Three qubits on a chain with ZZ coupling, and two modes with bond and anisotropic coupling

With Pauli matrices X, Y, Z and untruncated oscillators a and b, in units of a's quantum,
H = 1.5(Z₁ + Z₂ + Z₃) − 0.5(Z₁Z₂ + Z₂Z₃) + a†a + 0.5b†b + 0.5(Z₁Z₂ − Z₂Z₃)(a + a†) + [(0.4(X₁ + X₂ + X₃) − 0.2i(Y₁ + Y₂ + Y₃))b† + h.c.].
Bound the ground energy E from below, by sums of squares and by constraints on the ground state's moments.

Bounds are rounded outwards (lower ones down, upper ones up). Gaps and percentages come from the printed numbers, unless stated otherwise.

H is real and commutes with Z₁Z₂Z₃(−1)^(b†b) and the relabelling (3 → 1, 1 → 3, a → −a). A Ritz state with up to 16 quanta gives E ≤ −5.55945729, which is S ≈ 0.0595 below the uncoupled level at −5.500. Dropping the squares A†A with A = 0.5(Z₁Z₂ − Z₂Z₃) + a and 0.5A†A with A = 0.8(X₁ + X₂ + X₃) − 0.4i(Y₁ + Y₂ + Y₃) + b leaves −1.7 + 1.18(Z₁ + Z₂ + Z₃) − 0.64(X₁X₂ + X₁X₃ + X₂X₃) − 0.16(Y₁Y₂ + Y₁Y₃ + Y₂Y₃) − 0.5(Z₁Z₂ − Z₁Z₃ + Z₂Z₃), so E ≥ −5.9200, a gap of 6.1 S.

Any other squares A†A may be dropped too, if what remains acts on the qubits alone. Letting A combine a, a†, b, b† and qubit operators of the same symmetry gives −5.5897, closing 92% of that gap. Further terms in A, the best pair first, with the runners-up in brackets:
Z₁Z₂Z₃a and Z₁Z₂Z₃a†: −5.5643, 99% closed (in their place, the pair with Z₂a would reach about −5.5645 and that with Z₁Z₃a −5.5645).
X₁X₃b and X₁X₃b†: −5.5625, 99% closed (in their place, the pair with X₁Z₂X₃b would reach about −5.5626 and that with Z₁Z₃b −5.5626).
(X₁b − X₃b) and (X₁b† − X₃b†): −5.56044, 99.7% closed (in their place, the pair with (i(Y₁Z₂Z₃b − Z₁Z₂Y₃b)) would reach about −5.56044 and that with (X₁Z₂b − Z₂X₃b) −5.56091).

Pruned and rounded, such a certificate is H = R + Σ Qᵢⱼvᵢ†vⱼ, with Q positive semidefinite and given by its lower triangle:
v = (Z₁ − Z₃, Z₁Z₂ − Z₂Z₃, i(X₁Y₃ − Y₁X₃), a, a†, Z₁Z₂Z₃a, Z₁Z₂Z₃a†),
Q = [0.307; 0.033, 0.071; 0.211, −0.02, 0.19; −0.001, 0.163, −0.078, 0.448; −0.08, 0.002, −0.078, 0, 0.04; −0.252, −0.083, −0.08, −0.04, −0.001, 0.471; −0.083, 0.002, −0.08, 0.001, 0.04, 0, 0.041].
v = (X₁ + X₃, i(Y₁ + Y₃), X₂, iY₂, b, b†),
Q = [0.344; −0.325, 0.312; 0.347, −0.331, 0.358; −0.345, 0.331, −0.356, 0.358; 0.321, −0.285, 0.312, −0.295, 0.441; 0.079, −0.085, 0.088, −0.095, 0, 0.059].
Expanding reproduces H's terms with oscillators, for example:
X₁b: 0.321 + 0.079 = 0.4
iY₁b: 0.285 − 0.085 = 0.2
X₂b: 0.312 + 0.088 = 0.4
iY₂b: 0.295 − 0.095 = 0.2
Z₁Z₂a: 0.252 + 0.083 + 0.163 + 0.002 = 0.5
a†a: 0.448 + 0.04 + 0.471 + 0.041 = 1
b†b: 0.441 + 0.059 = 0.5
Z₁a: −0.001 − 0.08 + 0.083 − 0.002 = 0
iX₁Y₃a: 0.078 − 0.078 = 0
iX₁Z₂Y₃a: −0.08 + 0.08 = 0
What remains is R = −3.304 + 0.85(Z₁ + Z₃) + 0.656Z₂ − 0.694(X₁X₂ + X₂X₃) − 0.662(Y₁Y₂ + Y₂Y₃) − 0.5(Z₁Z₂ + Z₂Z₃) + 0.156X₁X₃ + 0.22Y₁Y₃ + 1.136Z₁Z₃ − 0.08(X₁Z₂X₃ + Y₁Z₂Y₃) + 0.052Z₁Z₂Z₃, whose lowest eigenvalue gives E ≥ −5.584. This short version closes 93% of the first gap.

Allowing every A that is linear in the oscillators is the same as minimizing ⟨H⟩ over moments of degree 2 with all ⟨A†A⟩ ≥ 0, and gives −5.559504. An eigenstate also has ⟨[H, O]⟩ = 0, which that optimum violates. Of the most violated cases, these four gain most, with shares from unrounded bounds:
[H, X₁X₂a] = 0.5Y₁Y₂ − 0.5iX₁Y₂Z₃ − X₁X₂a + 3i(X₁Y₂a + Y₁X₂a) − iX₁Y₂Z₃a + 0.4(X₁Z₂ab − X₁Z₂b†a + Z₁X₂ab − Z₁X₂b†a) − i(X₁Y₂Z₃a² + X₁Y₂Z₃a†a) has the mean −0.0026. Imposed alone, it closes 17% of what is left.
[H, iY₁X₂a] = −0.5iX₁Y₂ + 0.5Y₁Y₂Z₃ + 3(X₁X₂a − Y₁Y₂a) − iY₁X₂a + Y₁Y₂Z₃a + 0.4i(Y₁Z₂ab − Y₁Z₂b†a) − 0.8(Z₁X₂ab + Z₁X₂b†a) + Y₁Y₂Z₃a² + Y₁Y₂Z₃a†a has the mean 0.0027. Imposed alone, it closes 17% of what is left.
[H, iX₁Y₂a] = −0.5iY₁X₂ − 0.5X₁X₂Z₃ + 3(X₁X₂a − Y₁Y₂a) − iX₁Y₂a − X₁X₂Z₃a − 0.8(X₁Z₂ab + X₁Z₂b†a) + 0.4i(Z₁Y₂ab − Z₁Y₂b†a) − X₁X₂Z₃a² − X₁X₂Z₃a†a has the mean 0.0027. Imposed alone, it closes 16% of what is left.
[H, X₁X₂Z₃a] = −0.5iX₁Y₂ + 0.5Y₁Y₂Z₃ − iX₁Y₂a − X₁X₂Z₃a + 3i(X₁Y₂Z₃a + Y₁X₂Z₃a) − i(X₁Y₂a² + X₁Y₂a†a) − 0.4(X₁X₂X₃ab − X₁X₂X₃b†a − X₁Z₂Z₃ab + X₁Z₂Z₃b†a − Z₁X₂Z₃ab + Z₁X₂Z₃b†a) − 0.8i(X₁X₂Y₃ab + X₁X₂Y₃b†a) has the mean 0.0026. Imposed alone, it closes 16% of what is left.
A ground state has ⟨O†[H, O]⟩ ≥ 0 as well, since O cannot lower its energy. The cases that limit the fourth moments are
O = a²: ⟨Z₁Z₂a†²a − Z₂Z₃a†²a + 2a†²a²⟩ ≤ 0.
O = ab: ⟨0.4(X₁a†b†a + X₂a†b†a + X₃a†b†a) − 0.2i(Y₁a†b†a + Y₂a†b†a + Y₃a†b†a) + 0.5(Z₁Z₂a†b†b − Z₂Z₃a†b†b) + 1.5a†b†ab⟩ ≤ 0.
O = b²: ⟨0.8(X₁b†²b + X₂b†²b + X₃b†²b) − 0.4i(Y₁b†²b + Y₂b†²b + Y₃b†²b) + b†²b²⟩ ≤ 0.

In the table O runs over the products whose commutator fits the degree, and ⟨Oᵢ†[H, Oⱼ]⟩ is a positive matrix.
constraints | moments | lower bound | gap/S | time
degree 2: squares | 137 | −5.559504 | 7.9e-4 | 60 ms
and [H, O] | 137 | −5.559469 | 2.0e-4 | 60 ms
and O†[H, O] | 137 | −5.559469 | 2.0e-4 | 0.2 s
degree 4: squares alone | 595 | −5.559504 | 7.9e-4 | 2 s
and O†[H, O] for O = a², ab, b² | 595 | −5.5594596 | 3.9e-5 | 1 s
and [H, O] | 595 | −5.55945828 | 1.7e-5 | 1 s
and O†[H, O] | 595 | −5.55945748* | 3.2e-6 | 20 s
*Proved, but the solver was too inaccurate to tell whether these constraints give more.
Squares of degree 4 alone gain nothing, as their quartic terms cannot cancel. The solver's residuals are bounded with the ground state's ‖aᵏψ‖ ≤ 1 and ‖bᵏψ‖ ≤ 3.6ᵏ, which follow from taking those powers for O. Maximizing ⟨H⟩ under the last row's constraints gives E ≤ −5.5594560 with no trial state.

With ⟨H⟩ held below the Ritz bound, the sixth row encloses these moments of the equal mixture of ground states:
moment | first row's optimum (uncertified) | proved
⟨Z₁⟩ | −0.972 | [−0.9726, −0.9725]
⟨Z₂⟩ | −0.982 | [−0.9824, −0.9823]
⟨Z₁Z₂⟩ | 0.957 | [0.9574, 0.9576]
⟨X₁b⟩ | −0.173 | [−0.1727, −0.1724]
⟨iY₁b⟩ | 0.072 | [0.0720, 0.0721]
⟨X₂b⟩ | −0.141 | [−0.1407, −0.1405]
⟨iY₂b⟩ | 0.057 | [0.0573, 0.0574]
⟨Z₁Z₂a⟩ | −0.005 | [−0.0049, −0.0048]
⟨a²⟩ | 0.005 | [0.0048, 0.0049]